Ising model on the square bilayer, with J₁, J₁′, J₂′, J₃ and J₄

The infinite square bilayer consists of the integer points (x, y, z) with z = 0 or 1, with metric R² = x² + y² + z². Each site has a spin σ = ±1, and H = Σ J σᵢσⱼ, counting each pair once, with couplings labelled by symmetry class.

class | R² | example | pairs per site
1 | 1 | (0,0,0) to (1,0,0), Δz = 0 | 2
1′ | 1 | (0,0,0) to (0,0,1), Δz = ±1 | 1/2
2′ | 2 | (0,0,0) to (1,1,0), Δz = 0 | 2
3 | 3 | (0,0,0) to (1,1,1) | 2
4 | 4 | (0,0,0) to (2,0,0) | 2

Bound the ground-state energy per site, E₀, for (J₁, J₁′, J₂′, J₃, J₄) = (3, −2, 2, −1, 1), (4, −1, 1, −1, 2), (−8, 1, 4, 1, 3), (8, 5, 5, 4, 3) and (−6, 1, 4, 4, 4).

With spatial averages C = ⟨σᵢσⱼ⟩, the energy per site is E = 2J₁C₁ + (1/2)J₁′C₁′ + 2J₂′C₂′ + 2J₃C₃ + 2J₄C₄. An inequality that holds in every state of a small cluster can be averaged over all the cluster's symmetry images. That makes it a linear constraint on these moments in any configuration, periodic or not. Below, a, b, c, … are the values on a cluster's sites, in order, and brackets give the classes of their pairs. Each step adds a constraint that the last optimum violates, and minimizes E again. The steps were picked from a wider search, with the final certificate known.

For (3, −2, 2, −1, 1), E = 6C₁ − C₁′ + 4C₂′ − 2C₃ + 2C₄. Term by term, E ≥ −15 at the moments (C₁, C₁′, C₂′, C₃, C₄) = (−1, 1, −1, 1, −1).
On the right triangle a (0,0,0), b (1,0,0), c (0,1,0) [ab, ac in class 1; bc in 2′], ⟨(a+b+c)²⟩ = 3 + 4C₁ + 2C₂′ ≥ 1, as the sum is odd, so L₁ = 1 + 2C₁ + C₂′ ≥ 0. It was −2 at the last optimum; now linear programming gives E ≥ −9 at (0, 1, −1, 1, −1).
On the right triangle a (0,0,0), b (1,1,0), c (0,0,1) [ac in 1′; ab in 2′; bc in 3], (a+b−c)² ≥ 1 gives L₂ = 1 − C₁′ + C₂′ − C₃ ≥ 0. It was −2; now E ≥ −7 at (−1, 1, 1, 1, −1).
On (0,0,0), (2,0,0), (1,1,1) [ac, bc in 3; ab in 4], (a+b−c)² ≥ 1 gives L₃ = 1 − 2C₃ + C₄ ≥ 0. It was −2; now E ≥ −6 at (−1/2, 1, 0, 0, −1).
On (0,0,0), (1,0,0), (2,0,0) [ab, bc in 1; ac in 4], (a+b+c)² ≥ 1 gives L₄ = 1 + 2C₁ + C₄ ≥ 0. It was −1, but (0, 0, −1, 0, −1) still reaches −6.
On (0,0,0), (2,0,0), (1,1,0) [ac, bc in 2′; ab in 4], (a+b+c)² ≥ 1 gives L₅ = 1 + 2C₂′ + C₄ ≥ 0. It was −2; now E ≥ −5 at (−1/3, 1/3, −1/3, 1/3, −1/3).
On the centred square a (0,−1,0), b (−1,0,0), c (0,0,0), d (1,0,0), e (0,1,0) [ac, bc, cd, ce in 1; ab, ad, be, de in 2′; ae, bd in 4], ⟨(a+b+c+d+e)²⟩ = 5 + 8C₁ + 8C₂′ + 4C₄ ≥ 1, so L₆ = 1 + 2C₁ + 2C₂′ + C₄ ≥ 0. It was −2/3; now E ≥ −9/2 at (−1/2, 1/2, 0, 1/2, 0).
On a (−1,0,0), b (0,0,0), c (1,0,0), d (0,1,0), e (1,1,0), f (0,1,1), add these lines, whose means follow the arrows:
  2(ab + bc + bd) + ce + de → 8C₁
  −df → −C₁′
  2(ad + cd) + be → 5C₂′
  −cf − 2af → −3C₃
  2ac → 2C₄
  ef − bf → 0, in a further class 2, with R² = 2
Over 2⁶ states the least sum is −5, so L₇ = 5 + 8C₁ − C₁′ + 5C₂′ − 3C₃ + 2C₄ ≥ 0. It was −1; now E ≥ −4 at (−1/2, 1, 0, 0, 0).
The certificate is E + 4 = (1/2)L₂ + (1/2)L₄ + (1/2)L₆ + (1/2)L₇, in which no term is negative. From above, a search of periodic cells suggests σ = −1 only where 2x + y ≡ 0, 1 mod 4 (8-site cell). Per cell 12 of 16, 0 of 4, 8 of 16, 8 of 16 and 8 of 16 pairs are antiparallel, which matches the optimum, so E₀ = −4.
Relative to the ordering energy (a uniformly random configuration’s energy minus this one’s), 4, the gap went 275%, 125%, 75%, 50%, 50%, 25%, 13%, 0, and dropping one constraint reopens it to 3.6% (L₂), 8.3% (L₄), 8.3% (L₆) or 13% (L₇). For general couplings the multipliers are (2J₁ − J₁′ + 4J₃ − 4J₄)/2 on L₁, (4J₃ − 3J₁′)/4 on L₂, (J₁ − J₁′ − 2J₂′ + 2J₃ + 2J₄)/2 on L₄, (2J₂′ + 2J₃ + 2J₄ − J₁)/2 on L₆ and (J₁′ − 4J₃)/4 on L₇. Varying J₄ alone, the proof holds for 1/2 ≤ J₄ ≤ 1. Below 1/2 the structure is beaten by σ = −1 only where x + y ≡ 0 mod 2 (4-site cell), with moments (−1, 1, 1, 1, 1).

For (4, −1, 1, −1, 2), E = 8C₁ − (1/2)C₁′ + 2C₂′ − 2C₃ + 4C₄. With L₁ to L₇, E ≥ −5 at (−1/3, 2/3, 0, 1/3, −1/3).
On a (0,0,0), b (1,0,0), c (2,0,0), d (0,1,0), e (1,1,0), f (2,1,0), g (1,0,1), add:
  4be + 3(de + ef) + ab + bc → 12C₁
  −2bg → −2C₁′
  3(bd + bf) + ae + ce → 8C₂′
  −3(dg + fg) → −6C₃
  3df + ac → 4C₄
  ag + cg − 2eg → 0, in class 2
Over 2⁷ states the least sum is −8, so L₈ = 4 + 6C₁ − C₁′ + 4C₂′ − 3C₃ + 2C₄ ≥ 0. It was −1/3; now E ≥ −39/8 at (−1/4, 3/4, 0, 1/4, −1/2).
On the sites of L₈, add:
  2(be + de + ef) → 6C₁
  −2bg → −2C₁′
  2(bd + bf) → 4C₂′
  −2(dg + fg) → −4C₃
  2df + ac → 3C₄
  ag + cg − 2eg → 0, in class 2
Over 2⁷ states the least sum is −5, so L₉ = 5 + 6C₁ − 2C₁′ + 4C₂′ − 4C₃ + 3C₄ ≥ 0. It was −1/2; now E ≥ −29/6 at (−1/3, 1/3, 0, 1/3, −1/3).
The certificate is E + 29/6 = (1/3)L₃ + (31/12)L₄ + (1/6)L₆ + (1/3)L₈ + (1/12)L₉. Take σ = −1 only where 2x − y + 3z ≡ 0, 1, 4 mod 6 (12-site cell). Per cell 16 of 24, 2 of 6, 12 of 24, 8 of 24 and 16 of 24 pairs are antiparallel, which matches the optimum, so E₀ = −29/6.
Relative to the ordering energy, 29/6, the gap went 3.4%, 0.86%, 0, and dropping one constraint reopens it to 14% (L₃), 107% (L₄), 1.4% (L₆), 1.4% (L₈) or 0.86% (L₉). The simpler choice of σ = −1 only where x + y ≡ 0 mod 2 (4-site cell) has moments (−1, 1, 1, 1, 1), so the certificate's nonzero term is L₆ = 2, and it lies (1/6)·2 = 1/3 above the lower bound.

For (−8, 1, 4, 1, 3), E = −16C₁ + (1/2)C₁′ + 8C₂′ + 2C₃ + 6C₄. With L₁ to L₉, E ≥ −49/2 at (1, −1, 0, −1, −1).
On the sites of L₁, (b+c−a)² ≥ 1 gives L₁₀ = 1 − 2C₁ + C₂′ ≥ 0. It was −1; now E ≥ −33/2 at (1, −1, 1, −1, −1).
On the sites of L₃, (a+b+c)² ≥ 1 gives L₁₁ = 1 + 2C₃ + C₄ ≥ 0. It was −2; now E ≥ −29/2 at (1, −1, 1, 0, −1).
On the sites of L₄, (a−b+c)² ≥ 1 gives L₁₂ = 1 − 2C₁ + C₄ ≥ 0. It was −2; now E ≥ −67/6 at (1/3, −1, −1/3, −1/3, −1/3).
On the sites of L₂, (a+b+c)² ≥ 1 gives L₁₃ = 1 + C₁′ + C₂′ + C₃ ≥ 0. It was −2/3; now E ≥ −65/6 at (1/3, −1/3, −1/3, −1/3, −1/3).
On the sites of L₆, ⟨(a+b−c+d+e)²⟩ = 5 − 8C₁ + 8C₂′ + 4C₄ ≥ 1, so L₁₄ = 1 − 2C₁ + 2C₂′ + C₄ ≥ 0. It was −2/3; now E ≥ −37/4 at (1/2, −1/2, 0, −1/2, 0).
On the sites of L₈, add:
  −(ab + bc) − 3(de + ef) − 4be → −12C₁
  2bg → 2C₁′
  3(bd + bf) + ae + ce → 8C₂′
  3(dg + fg) → 6C₃
  3df + ac → 4C₄
  ag + cg − 2eg → 0, in class 2
Over 2⁷ states the least sum is −8, so L₁₅ = 4 − 6C₁ + C₁′ + 4C₂′ + 3C₃ + 2C₄ ≥ 0. It was −1; now E ≥ −35/4 at (1/2, 1/2, 0, −1/2, 0).
On a (0,−1,0), b (−1,0,0), c (0,0,0), d (1,0,0), e (0,1,0), f (1,1,0), g (0,0,1), add:
  −2(ac + bc + df + ef) − 3(cd + ce) → −14C₁
  2(cf + de) + ab + ad + be → 7C₂′
  2fg → 2C₃
  ae + bd → 2C₄
  ag + bg − (dg + eg) → 0, in class 2
Over 2⁷ states the least sum is −7, so L₁₆ = 7 − 14C₁ + 7C₂′ + 2C₃ + 2C₄ ≥ 0. It was −1; now E ≥ −17/2 at (1/2, −1, 0, 0, 0).
The certificate is E + 17/2 = (1/4)L₁₀ + (5/2)L₁₂ + 2L₁₄ + (1/2)L₁₅ + (1/4)L₁₆. Take σ = −1 only where y + 2z ≡ 0, 1 mod 4 (8-site cell). Per cell 4 of 16, 4 of 4, 8 of 16, 8 of 16 and 8 of 16 pairs are antiparallel, which matches the optimum, so E₀ = −17/2.
Relative to the ordering energy, 17/2, the gap went 188%, 94%, 71%, 31%, 27%, 8.8%, 2.9%, 0, and dropping one constraint reopens it to 43% (L₁₂), 16% (L₁₄), 3.4% (L₁₅) or 2.9% (L₁₆). Dropping just L₁₀ costs nothing. As C₄ = −L₁₀ + (1/2)L₁₂ + (1/2)L₁₄, any configuration within ε of E₀ has −4ε ≤ C₄ ≤ (1/4)ε.

For (8, 5, 5, 4, 3), E = 16C₁ + (5/2)C₁′ + 10C₂′ + 8C₃ + 6C₄. With L₁ to L₁₆, E ≥ −53/4 at (−1/2, −1/2, 0, −1/2, 0).
On the sites of L₈, add:
  4be + 3(de + ef) + ab + bc → 12C₁
  2bg → 2C₁′
  3(bd + bf) + ae + ce → 8C₂′
  3(dg + fg) → 6C₃
  3df + ac → 4C₄
  2eg − (ag + cg) → 0, in class 2
Over 2⁷ states the least sum is −8, so L₁₇ = 4 + 6C₁ + C₁′ + 4C₂′ + 3C₃ + 2C₄ ≥ 0. It was −1; now E ≥ −87/8 at (−1/4, −3/4, 0, −1/4, −1/2).
On the sites of L₈, add:
  2(be + de + ef) → 6C₁
  2bg → 2C₁′
  2(bd + bf) → 4C₂′
  2(dg + fg) → 4C₃
  2df + ac → 3C₄
  2eg − (ag + cg) → 0, in class 2
Over 2⁷ states the least sum is −5, so L₁₈ = 5 + 6C₁ + 2C₁′ + 4C₂′ + 4C₃ + 3C₄ ≥ 0. It was −1/2; now E ≥ −65/6 at (−1/3, −1/3, 0, −1/3, −1/3).
The certificate is E + 65/6 = (7/12)L₄ + (1/6)L₆ + (1/3)L₁₁ + (7/3)L₁₇ + (1/12)L₁₈. Take σ = −1 only at (0,0,0), (1,1,0), (0,2,0), (0,0,1), (1,0,1), (0,1,1), with periods (1,2,0), (2,−2,0) (12-site cell). Per cell 16 of 24, 4 of 6, 12 of 24, 16 of 24 and 16 of 24 pairs are antiparallel, which matches the optimum, so E₀ = −65/6.
Relative to the ordering energy, 65/6, the gap went 22%, 0.38%, 0, and dropping one constraint reopens it to 11% (L₄), 0.62% (L₆), 6.2% (L₁₁), 11% (L₁₇) or 0.38% (L₁₈). For general couplings the multipliers are (8J₁ − J₁′ − 12J₂′ − 4J₃ + 8J₄)/12 on L₄, (6J₂′ + 8J₄ − 4J₁ − J₁′ − 4J₃)/6 on L₆, (2J₃ + 2J₄ − J₁ − J₁′)/3 on L₁₁, (2J₁ − J₁′ + 2J₃ − 4J₄)/3 on L₁₇ and (5J₁′ + 8J₄ − 4J₁ − 4J₃)/12 on L₁₈. Varying J₁′ alone, the proof holds for 24/5 ≤ J₁′ ≤ 6. Above 6 the structure is beaten by σ = −1 only where x + y + z ≡ 0 mod 2 (4-site cell), with moments (−1, −1, 1, −1, 1).

For (−6, 1, 4, 4, 4), E = −12C₁ + (1/2)C₁′ + 8C₂′ + 8C₃ + 8C₄. With L₁ to L₁₈, E ≥ −77/8 at (5/12, 1/12, 0, −5/12, −1/6).
On a (−1,0,0), b (0,0,0), c (1,0,0), d (0,−1,1), e (0,1,1) [ab, bc in 1; bd, be in 2; ad, ae, cd, ce in 3; ac, de in 4], ⟨(a−b+c+d+e)²⟩ = 5 − 4C₁ + 8C₃ + 4C₄ − 4C₂ ≥ 1, so 1 − C₁ + 2C₃ + C₄ − C₂ ≥ 0. On a (0,−1,0), b (−1,0,0), c (0,0,0), d (1,0,0), e (0,1,0), f (0,0,1) [ac, bc, cd, ce in 1; cf in 1′; af, bf, df, ef in 2; ab, ad, be, de in 2′; ae, bd in 4], ⟨(a+b−2c+d+e+f)²⟩ = 9 − 16C₁ − 4C₁′ + 8C₂′ + 4C₄ + 8C₂ ≥ 1, so 2 − 4C₁ − C₁′ + 2C₂′ + C₄ + 2C₂ ≥ 0. Adding these two with weights 2 and 1 cancels C₂ and leaves L₁₉ = 4 − 6C₁ − C₁′ + 2C₂′ + 4C₃ + 3C₄ ≥ 0. It was −3/4; now E ≥ −19/2 at (1/3, −1/3, 0, −1/3, −1/3).
The certificate is E + 19/2 = (8/3)L₁₁ + L₁₂ + (5/2)L₁₄ + (2/3)L₁₅ + (1/6)L₁₉. Take σ = −1 only at (0,−1,0), (−1,0,0), (0,0,0), (1,2,0), (1,3,0), (0,4,0), (0,0,1), (1,0,1), (0,1,1), (1,1,1), (0,2,1), (1,2,1), with periods (2,−2,0), (3,3,0) (24-site cell). Per cell 16 of 48, 8 of 12, 24 of 48, 32 of 48 and 32 of 48 pairs are antiparallel, which matches the optimum, so E₀ = −19/2.
Relative to the ordering energy, 19/2, the gap went 1.3%, 0, and dropping one constraint reopens it to 18% (L₁₁), 11% (L₁₂), 11% (L₁₄), 4.2% (L₁₅) or 1.3% (L₁₉). The simpler choice of σ = −1 only where x − y + 2z ≡ 0, 1 mod 4 (8-site cell) has moments (0, −1, 0, 0, −1), so the certificate's nonzero terms are L₁₅ = 1 and L₁₉ = 2, and it lies (2/3)·1 + (1/6)·2 = 1 above the lower bound.

The searches whose results were kept took 2 s.